Grand potential of free fermions on the stacked square–octagon lattice at T = 1/4

The infinite stacked square–octagon lattice has sites A, B, C and D in each cell (r₁,r₂,r₃). The bonds are A–A(0,0,1), A–B, A–C, A–D(0,−1,0), B–B(0,0,1), B–C(−1,0,0), B–D, C–C(0,0,1), C–D, D–D(0,0,1) and their translates, where a bare letter means cell 0. Spinless fermions hop with the one-particle matrix h, whose elements are −1 on every bond, at zero chemical potential. With Boltzmann's constant 1, bound W = −T ln 2 − Ω, where Ω is the grand potential per site.

Bounds are rounded outwards (lower ones down, upper ones up), and the gaps between them come from the printed numbers.

Over h's eigenvalues ε, Ω = ⟨ε⟩/2 − T⟨ln 2cosh(ε/2T)⟩. So W is the mean of g(x) = (1/4) ln cosh(2√x) over the spectrum of x = h². As a sum of T ln(1 + x/ν²) over Matsubara frequencies ν, g has derivatives of alternating sign. The largest absolute row sum of h is 5, so x ≤ 25.

Summing the squares in a row of hᵏ gives the diagonal of h²ᵏ.
h²: 5×1² = 5; h⁴: 5² + 7×2² + 6×1² = 59; h⁶: 4×12² + 11² + 2×6² + 14×3² + 2×2² + 8×1² = 911; h⁸: 59² + 38² + 4×36² + 2×32² + 2×22² + 4×20² + 2×12² + 4×8² + 8×6² + 18×4² + 7×2² + 6×1² = 15879.

For k = 0, 1, …, the moments mₖ = ⟨xᵏ⟩ begin 1, 5, 59, 911, 15879, 296155, 5771465, 116094277. The means of (25 − x)xᵏ begin 20, 66, 564, 6896, 100820, 1632410.

A Gauss, Radau or Lobatto rule replaces the spectrum by a few weighted nodes with the same moments up to order K, fixing none, one or both ends of x's range as nodes. The others are the roots of a polynomial that is orthogonal under the weight which vanishes at those ends. The rule integrates a Hermite interpolant of g, whose remainder has one sign, so rules with a node at 0 give lower bounds and the others upper bounds.
K = 1: Lobatto gives (4/5) g(0) + (1/5) g(25), so W ≥ 0.465.
   Gauss gives g(5), so W ≤ 0.945.
K = 2: Radau gives (34/59) g(0) + (25/59) g(59/5), so W ≥ 0.654.
   Radau gives (200/217) g(33/10) + (17/217) g(25) ≈ 0.678 + 0.182, so W ≤ 0.860.
K = 3: Lobatto gives (577/1175) g(0) + 0.4694 g(94/11) + (179/4525) g(25) ≈ 0 + 0.6047 + 0.0920, so W ≥ 0.696.
   Gauss, from the roots of 17x² − 308x + 537, gives 0.7857 g(1.954) + 0.2143 g(16.16) ≈ 0.414 + 0.394, so W ≤ 0.808.
K = 4: Radau, from the roots of 537x² − 12823x + 53470, gives 0.3935 g(0) + 0.47425 g(5.3836) + 0.13229 g(18.495) ≈ 0 + 0.4680 + 0.2615, so W ≥ 0.729.
   Radau, from the roots of 1731x² − 25174x + 34260, gives 0.71996 g(1.5197) + 0.25843 g(13.023) + 0.02161 g(25) ≈ 0.3203 + 0.4215 + 0.0503, so W ≤ 0.793.
K = 5: Lobatto, from the roots of 17130x² − 345597x + 1163458, gives 0.3480 g(0) + 0.4716 g(4.270) + 0.167650 g(15.9045) + 0.01279 g(25) ≈ 0 + 0.4056 + 0.3052 + 0.0298, so W ≥ 0.740.
   Gauss, from the roots of 10519x³ − 316555x² + 2231786x − 2064994, gives 0.6295 g(1.087) + 0.2823 g(9.053) + 0.08820 g(19.95) ≈ 0.221 + 0.376 + 0.182, so W ≤ 0.779.

Gaps are relative to the last row's midpoint, W ≈ 0.762, and some odd K are skipped.
K | W ≥ | W ≤ | gap/W
6 | 0.749 | 0.774 | 3.3%
7 | 0.753 | 0.770 | 2.2%
8 | 0.757 | 0.768 | 1.4%
10 | 0.7599 | 0.7644 | 0.59%
12 | 0.7611 | 0.7633 | 0.29%
14 | 0.76172 | 0.76268 | 0.13%
These rules and 14 exact moments took 0.4 s. The high-temperature series begins 5/2 − 59/3 + 14576/45 − 719848/105 ≈ −6549, with growing terms. Over a range of T, K = 8 gives:
T | W ≥ | W ≤
1 | 0.461214 | 0.461223
1/2 | 0.63585 | 0.63683
1/4 | 0.757 | 0.768
1/8 | 0.822 | 0.849
1/16 | 0.856 | 0.892

The derivatives of ½√x tanh(√x/2T) and of √x alternate too. At K = 14, the first gives the energy −0.9064 ≤ ⟨H − μN⟩ ≤ −0.9016 per site, hence for the entropy s = (⟨H − μN⟩ − Ω)/T, 0.114 ≤ s ≤ 0.138. The second gives −0.927 ≤ Ω ≤ −0.908 at T = 0.